N-representability conditions beyond T1 and T2: 6 electrons in 5 orbitals of the molecule CCN=CF with its C4–F bond stretched to 2.85 Å

The molecule C₃H₆FN (SMILES CCN=CF, with its heavy atoms numbered from the left), with its C4–F bond stretched from 1.36 to 2.85 Å. Bond lengths in Å: N–C4 1.23. We keep 6 electrons in 5 localized RHF/6-31G orbitals, and freeze the other 34. Filled in the mean field: 1 = p(F), 2 = sp(N) − sp(C4), 3 = π(N–C4). Empty: 4 = π*′(N–C4), 5 = π*(N–C4).

H = Σ h_pq E_pq + ½ Σ (pq|rs)(E_pq E_rs − δ_qr E_ps), where E_pq = a_p†a_q + b_p†b_q, and a and b annihilate up and down electrons. Our bounds are for this finite model, defined by these rounded integrals, with h_pq = h_qp, (pq|rs) = (qp|rs) = (rs|pq) and all others zero. Repulsion integrals under 2 were replaced by their mean field. All energies are in millihartree.
h11 = −1757, h22 = −2568, h33 = −2435, h44 = −2076, h55 = −2068, h12 = −24, h14 = 2, h15 = −139, h25 = 97, h34 = −189, h45 = −1
(11|11) = 671, (11|22) = 186, (11|33) = 192, (11|44) = 206, (11|55) = 309, (22|22) = 605, (22|33) = 489, (22|44) = 481, (22|55) = 451, (33|33) = 519, (33|44) = 513, (33|55) = 432, (44|44) = 537, (44|55) = 459, (55|55) = 506
(12|12) = 11, (13|13) = 2, (14|14) = 3, (15|15) = 103, (23|23) = 32, (24|24) = 37, (25|25) = 126, (34|34) = 161, (35|35) = 15, (45|45) = 23
(11|12) = −19, (11|14) = −2, (11|15) = −165, (11|25) = 50, (11|34) = −28, (22|12) = −10, (22|15) = 86, (22|25) = −106, (22|34) = 102, (33|12) = 6, (33|15) = 84, (33|25) = −36, (33|34) = 54, (44|12) = 13, (44|15) = 91, (44|25) = −11, (44|34) = 13, (55|12) = 21, (55|15) = 68, (55|25) = 41, (55|34) = −24
(12|15) = 21, (12|25) = 30, (12|34) = −25, (13|14) = −2, (13|24) = −4, (13|35) = 5, (13|45) = −4, (14|23) = −5, (14|24) = 3, (14|35) = −4, (14|45) = 8, (15|25) = 7, (15|34) = −9, (23|24) = 16, (23|45) = −18, (24|35) = −16, (24|45) = 5, (25|34) = −104, (35|45) = −7

We want a narrow window on the energy E of the lowest singlet. What should we reach for if even the three-index conditions T1 and T2 aren't enough? The variational 2-RDM (two-electron reduced density matrix) lower bound, or bootstrap, is a semidefinite program. Its unknowns are the one- and two-body moments (expectation values), and it minimizes ⟨H⟩ under conditions that the true state meets. The moments that it finds, the minimizer, need not be those of any state. They can be taken real, and averaged over spin rotations. We start with the sum rules ⟨N⟩ = 6, ⟨E_pq N⟩ = 6⟨E_pq⟩ and ⟨S²⟩ = 0, and with ⟨O†O⟩ ≥ 0 for every O that removes two electrons (the P condition), adds two (Q) or moves one (G). Once we have added the three-index conditions, we set a target for the gap. At each step we try several further conditions, and keep the cheapest that meets the target, or else the cheapest that gains at least two thirds as much as the best.

For orbital 1, say, α1 = a1†a1, β1 = b1†b1, α1′ = 1 − α1, n1 = E11, and m1 = 2 − n1. A configuration lists the number of electrons in each orbital. The upper bound comes from a trial state, here the lowest singlet eigenvector, at −8431.409. Its main configurations, with their weights rounded down, are 22200 91.2%, 22020 2.6%, 21111 2.0%, 02202 1.4%, 20202 1.0%, 12201 0.70%. Numbers are computed in floating point unless they are called proved. Proved bounds are rounded outwards. Unproved energies and gains can be off by 1 in their last digit, as we round them so that they add up. Working uses the printed numbers, an expectation value given without working uses the unrounded moments, and a 0 may be a small number rounded.

P, Q and G give −8435.415, which leaves a gap of 4.006. We show a few of the moments, rounded, in units of 10⁻⁴. We mostly pick ones that differ a lot from the trial state's, or that a test below depends on.
moment | meaning | trial state | minimizer
m1n4 | holes in p(F) times electrons in π*′(N–C4) | 39 | 226
m1n5 | holes in p(F) times electrons in π*(N–C4) | 695 | 788
m2n5 | holes in orbital 2 times electrons in π*(N–C4) | 742 | 960
n4n5 | electrons in π*′(N–C4) times electrons in π*(N–C4) | 290 | 561
E43² | a pair from π(N–C4) to π*′(N–C4) | −3204 | −3349
E51² | a pair from p(F) to π*(N–C4) | −2385 | −2517
E52E43 | electrons from orbital 2 to π*(N–C4) and from π(N–C4) to π*′(N–C4) | 2627 | 2874
Against the trial state, the minimizer changes the terms of H that move no electrons by +8.52. Among the others, it saves most on moving two electrons from orbital 2 and π(N–C4) to π*′(N–C4) and π*(N–C4) (−5.16), then a pair from π(N–C4) to π*′(N–C4) (−2.33), then a pair from orbital 2 to π*(N–C4) (−2.19).
With K = n4 + n5 electrons excited, ⟨K(K − 1)⟩/⟨K⟩ would be 1 for double excitations alone. It is 1.02 in the trial state and 1.29 in the minimizer, whose excitations come in larger bunches.

Erdahl's T1 condition is ⟨O†O + OO†⟩ ≥ 0 for any sum O of products of three annihilators. The three-body terms cancel. T2 is like T1, but for products of a creator followed by two annihilators. The negative eigenvalues of the whole T1 matrix, over spin orbitals, add up to −657 in those units, with most weight on products of the orbitals 255 (22%), 344 (12%), 125 (10%) and 245 (9%). Those of T2 add up to −5081, led by 5†34 (6%), 3†25 (6%), 1†25 (6%) and 2†13 (4%).

To find the numbered tests, we scan thousands of simple inequalities at the minimizer, and pick a few that it breaks, favouring short ones with a large estimated gain.

(1) X = α5 + β5 − β1′ − α2′ takes integer values, so X(X − 1) ≥ 0.
⟨½X(X − 1)⟩ = ⟨β1′ + α2′ + β1′α2′ − β1′α5 − β1′β5 − α2′α5 − α2′β5 + α5β5⟩ = 219 + 291 + 33 − 175 − 219 − 288 − 192 + 300 = −31, which is impossible. The trial state gives 18.7.

(2) This tests the amplitude for moving a pair from p(F) to π*(N–C4) with the T1 operators u = a2a5b5 and v = a1b1a2, writing (u,v) for ⟨u†v + vu†⟩.
(u,u) = ⟨α2α5β5 + α2′α5′β5′⟩ = ⟨α2′ − α2′α5 − α2′β5 + α5β5⟩ = 291 − 288 − 192 + 300 = 111
(v,v) = ⟨α1β1α2 + α1′β1′α2′⟩ = ⟨1 − α1′ − β1′ − α2′ + α1′β1′ + α1′α2′ + β1′α2′⟩ = 10000 − 219 − 219 − 291 + 171 + 41 + 33 = 9516
(u,v) = ⟨a5†b5†b1a1⟩ = −1258
For O = 8u + v, (O,O) = 64(111) + 9516 + 16(−1258) = −3508, which is impossible. The trial state gives 1271.

T2′ extends T2 by letting each of its two squares add its own single annihilators, on any of the same orbitals, to O.
Adding all of T1, which costs 875, leaves 2.163. Adding all of T2′ as well, which costs 10455, leaves 0.369.

Step 1. Together they give −8431.778, which leaves a gap of 0.369. We set a target of 0.015.
moment | meaning | trial state | minimizer
m2 | holes in orbital 2 | 517 | 537
n5 | electrons in π*(N–C4) | 882 | 905
m2n5 | holes in orbital 2 times electrons in π*(N–C4) | 742 | 781
E52² | a pair from orbital 2 to π*(N–C4) | −2088 | −2116
E52E43 | electrons from orbital 2 to π*(N–C4) and from π(N–C4) to π*′(N–C4) | 2627 | 2666
Against the trial state, the minimizer changes the terms of H that move no electrons by +1.22. Among the others, it saves most on moving two electrons from orbital 2 and π(N–C4) to π*′(N–C4) and π*(N–C4) (−0.77), then a pair from orbital 2 to π*(N–C4) (−0.35), then an electron from orbital 2 to π*(N–C4) (−0.27).

We can ask that a few orbitals have a positive reduced density matrix, with only the electron numbers and spins that the other orbitals can complete. Its higher moments are new unknowns, shared with any other condition on those orbitals.
A condition's cost is its number of Lagrange multipliers: one for an equation or inequality, and r(r + 1)/2 for each spin block with r rows, which makes 1000 for P, Q and G. Its least eigenvalue is that of its matrix at the current minimizer, in the moments' units, with a row for each distinct product of operators. Its gain is the rise in the bound when we add it and solve again. A density matrix has a row for each allowed state. Higher moments are chosen to make the least eigenvalue as large as possible, even where kept conditions share them.
To search for good orbitals for a type and size of condition, we find its least eigenvalue on up to 20 sets, and try those where it is lowest.
condition | cost | least eigenvalue | gain
density matrix of {1,2,5} | 91 | 0 | 0.000
density matrix of {1,2,3,4} | 475 | −0.09 | 0.015
density matrix of {1,2,4,5} | 475 | −0.08 | 0.015
density matrix of {2,3,4,5} | 475 | −0.86 | 0.326
density matrices of all triples | 910 | 0 | 0.000
We keep the density matrix of {2,3,4,5}, and the gap falls to 0.043.

Step 2. The unit is now 10⁻⁵.
moment | meaning | trial state | minimizer
m1n4 | holes in p(F) times electrons in π*′(N–C4) | 385 | 407
m3n5 | holes in π(N–C4) times electrons in π*(N–C4) | 2991 | 3032
n4n5 | electrons in π*′(N–C4) times electrons in π*(N–C4) | 2902 | 2946
E12E43 | electrons from orbital 2 to p(F) and from π(N–C4) to π*′(N–C4) | −1236 | −1149
E42E53 | electrons from orbital 2 to π*′(N–C4) and from π(N–C4) to π*(N–C4) | −4455 | −4503

The Brillouin conditions are ⟨[H, E_pq]⟩ = 0, which holds in any eigenstate.
condition | cost | least eigenvalue | gain
Brillouin conditions | 10 | – | 0.001
density matrix of {1,2,5} | 91 | −0.01 | 0.003
density matrix of {1,2,3,4} | 475 | −0.14 | 0.009
density matrix of {1,2,4,5} | 475 | −0.19 | 0.026
density matrix of {1,3,4,5} | 475 | −0.12 | 0.025
The last addition has raised the gain of the density matrix of {1,2,4,5} from 0.015 to 0.026. We keep the density matrix of {1,2,4,5}, and the gap falls to 0.017.

We stop here, as the bound is within 0.03 of the exact energy.

These two additions cost 950, and fall short of the target. Leaving out each addition in turn would lose 0.337 and 0.026. With our additions but without T2′, the gap would be 0.431.

For the conditions that we kept, the Lagrange multipliers write H as a constant plus terms with nonnegative expectation values (a sum-of-squares certificate, too long to print). Rounding them and the trial state, checking in exact arithmetic and rounding the result outwards proves −8431.427 ≤ E ≤ −8431.409.
Evaluating the certificate in the trial state shows where the remaining gap is, rounded so as to add up: 0.017 in all of T2′. The other conditions have under 0.001 each.